A copper complex with 22 nuclei, in a field

An electron spin 1/2 has H = 500 Sᶻ + Σ A S·I (model values, MHz) with 4 × ³¹P (I = 1/2, A = 30), 1 × ¹H (I = 1/2, A = 20), 8 × ¹H (I = 1/2, A = 15), 8 × ³¹P (I = 1/2, A = 12) and 1 × ⁶³Cu (I = 3/2, A = −60). Bound the lowest energy E at M = Sᶻ + Σ Iᶻ = −9/2, −1/2 and 17/2.

Bounds are rounded outwards (lower ones down, upper ones up), and the pieces' minima and the coefficients in Hψ/ψ are rounded down. Gains and percentages come from the printed bounds.

A star of bonds has no sign problem, so by Perron–Frobenius each group's total spin K is maximal in the lowest state, K = (2, 1/2, 4, 4, 3/2). Give each a piece A S·K + βSᶻ − μm, with m = Sᶻ + Kᶻ. These sum to H − μM if Σβ = 500 + 4μ, and then E ≥ μM + the sum of their minima. Their lower Breit–Rabi levels are −A/4 − μm − ½√(A²(K+½)² + 2Aβm + β²), or AK/2 ± β/2 − μm in the stretched states m = ±(K+½). With μ = 0, β = (201, 82, 120, 97, 0) gives E ≥ −134.106 − 47.202 − 92.571 − 74.542 − 45.000 = −393.421 at every M.

Barta's bound is E ≥ min Hψ/ψ for any ψ > 0, with the off-diagonal elements made negative. View a group as 2K qubits with n up, and take ψ = Π zⁿ. To the diagonal energy, flip-flops add −Σ|A|z(2K − n)/2 with the electron up, and −Σ|A|n/(2z) with it down.

M = −9/2. The basis state Sᶻ = −1/2, Kᶻ = (2, 1/2, −1, −4, −3/2) gives E ≤ −(500 + 30×2 + 20×1/2 − 15×1 − 12×4 + 60×3/2)/2 = −298.5. With μ = −8.3 the minima are:
  A = 30, β = 115, at m = 3/2: −7.5 + 12.45 − ½√(75² + 10350 + 115²) ≥ −80.491
  A = 20, β = 54, at m = 0: −5 − ½√(20² + 54²) ≥ −33.793
  A = 15, β = 193, at m = −3/2: −3.75 − 12.45 − ½√(67.5² − 8685 + 193²) ≥ −107.195
  A = 12, β = 132, at m = −7/2: −3 − 29.05 − ½√(54² − 11088 + 132²) ≥ −80.144
  A = −60, β = −27.2, at m = −2 (stretched): −45 + 13.6 − 16.6 ≥ −48.000
So E ≥ −80.491 − 33.793 − 107.195 − 80.144 − 48.000 + 37.35 = −312.273. With z = (4.16, 4.16, 2.38, 1.29, 1), Hψ/ψ is at least:
  electron up, Σn = 7: −379.92 + 77.4n₁ + 51.6n₂ + 25.35n₃ + 13.74n₄, least at (0, 0, 0, 4, 3): −324.96
  electron down, Σn = 8: −206 − 18.606n₁ − 12.404n₂ − 10.652n₃ − 10.652n₄, least at (4, 1, 3, 0, 0): −324.784
So E ≥ −324.96 by Barta. Diagonalizing 360 states certifies [−304.568, −304.567], with ⟨Kᶻ⟩ ≈ (1.79, 0.34, −1.28, −3.40, −1.47).

M = −1/2. The basis state Sᶻ = −1/2, Kᶻ = (2, 1/2, 3, −4, −3/2) gives E ≤ −(500 + 30×2 + 20×1/2 + 15×3 − 12×4 + 60×3/2)/2 = −328.5. With μ = −7 the minima are:
  A = 30, β = 117, at m = 3/2: −7.5 + 10.5 − ½√(75² + 10530 + 117²) ≥ −83.378
  A = 20, β = 54, at m = 0: −5 − ½√(20² + 54²) ≥ −33.793
  A = 15, β = 175, at m = 1/2: −3.75 + 3.5 − ½√(67.5² + 2625 + 175²) ≥ −97.470
  A = 12, β = 150, at m = −5/2: −3 − 17.5 − ½√(54² − 9000 + 150²) ≥ −84.563
  A = −60, β = −24, at m = −2 (stretched): −45 + 12 − 14 ≥ −47.000
So E ≥ −83.378 − 33.793 − 97.470 − 84.563 − 47.000 + 3.5 = −342.704. With z = (4.1, 4.1, 3.9, 1.7, 1), Hψ/ψ is at least:
  electron up, Σn = 11: −486.6 + 76.5n₁ + 51n₂ + 36.75n₃ + 16.2n₄, least at (0, 0, 0, 8, 3): −357
  electron down, Σn = 12: −206 − 18.659n₁ − 12.44n₂ − 9.424n₃ − 9.53n₄, least at (4, 1, 0, 7, 0): −359.786
So E ≥ −359.786 by Barta. Diagonalizing 592 states certifies [−333.678, −333.677], with ⟨Kᶻ⟩ ≈ (1.86, 0.42, 1.60, −2.42, −1.47).

M = 17/2. The basis state Sᶻ = −1/2, Kᶻ = (2, 1/2, 4, 4, −3/2) gives E ≤ −(500 + 30×2 + 20×1/2 + 15×4 + 12×4 + 60×3/2)/2 = −384. With μ = 0 the minima are:
  A = 30, β = 201, at m = 3/2: −7.5 − ½√(75² + 18090 + 201²) ≥ −134.106
  A = 20, β = 82, at m = 0: −5 − ½√(20² + 82²) ≥ −47.202
  A = 15, β = 120, at m = 7/2: −3.75 − ½√(67.5² + 12600 + 120²) ≥ −92.571
  A = 12, β = 97, at m = 7/2: −3 − ½√(54² + 8148 + 97²) ≥ −74.542
  A = −60, β = 0, at m = −2 (stretched): −45 + 0 ≥ −45.000
So E ≥ −134.106 − 47.202 − 92.571 − 74.542 − 45.000 = −393.421. With z = (10.48, 16.22, 21.96, 27.7, 1), Hψ/ψ is at least:
  electron up, Σn = 20: −3322.2 + 172.2n₁ + 172.2n₂ + 172.2n₃ + 172.2n₄, least at (4, 1, 8, 4, 3): −394.8
  electron down, Σn = 21: −206 − 16.432n₁ − 10.617n₂ − 7.842n₃ − 6.217n₄, least at (4, 1, 8, 8, 0): −394.817
So E ≥ −394.817 by Barta. Diagonalizing 84 states certifies [−386.5214, −386.5213], with ⟨Kᶻ⟩ ≈ (2.00, 0.50, 4.00, 4.00, −1.49).

Each bound's distance from the upper end of E's enclosure, relative to that end's gain below the basis state. The last two bounds optimize a log ψ that is quadratic in the n's:
M | gain | pieces | Barta | quadratic, lower | quadratic, upper
−9/2 | 6.067 | 127% | 336% | −306.28 (28%) | −304.516 (0.84%)
−1/2 | 5.177 | 174% | 504% | −335.37 (33%) | −333.628 (0.95%)
17/2 | 2.5213 | 274% | 329% | −386.5218 (0.020%) | −386.5213 (<0.01%)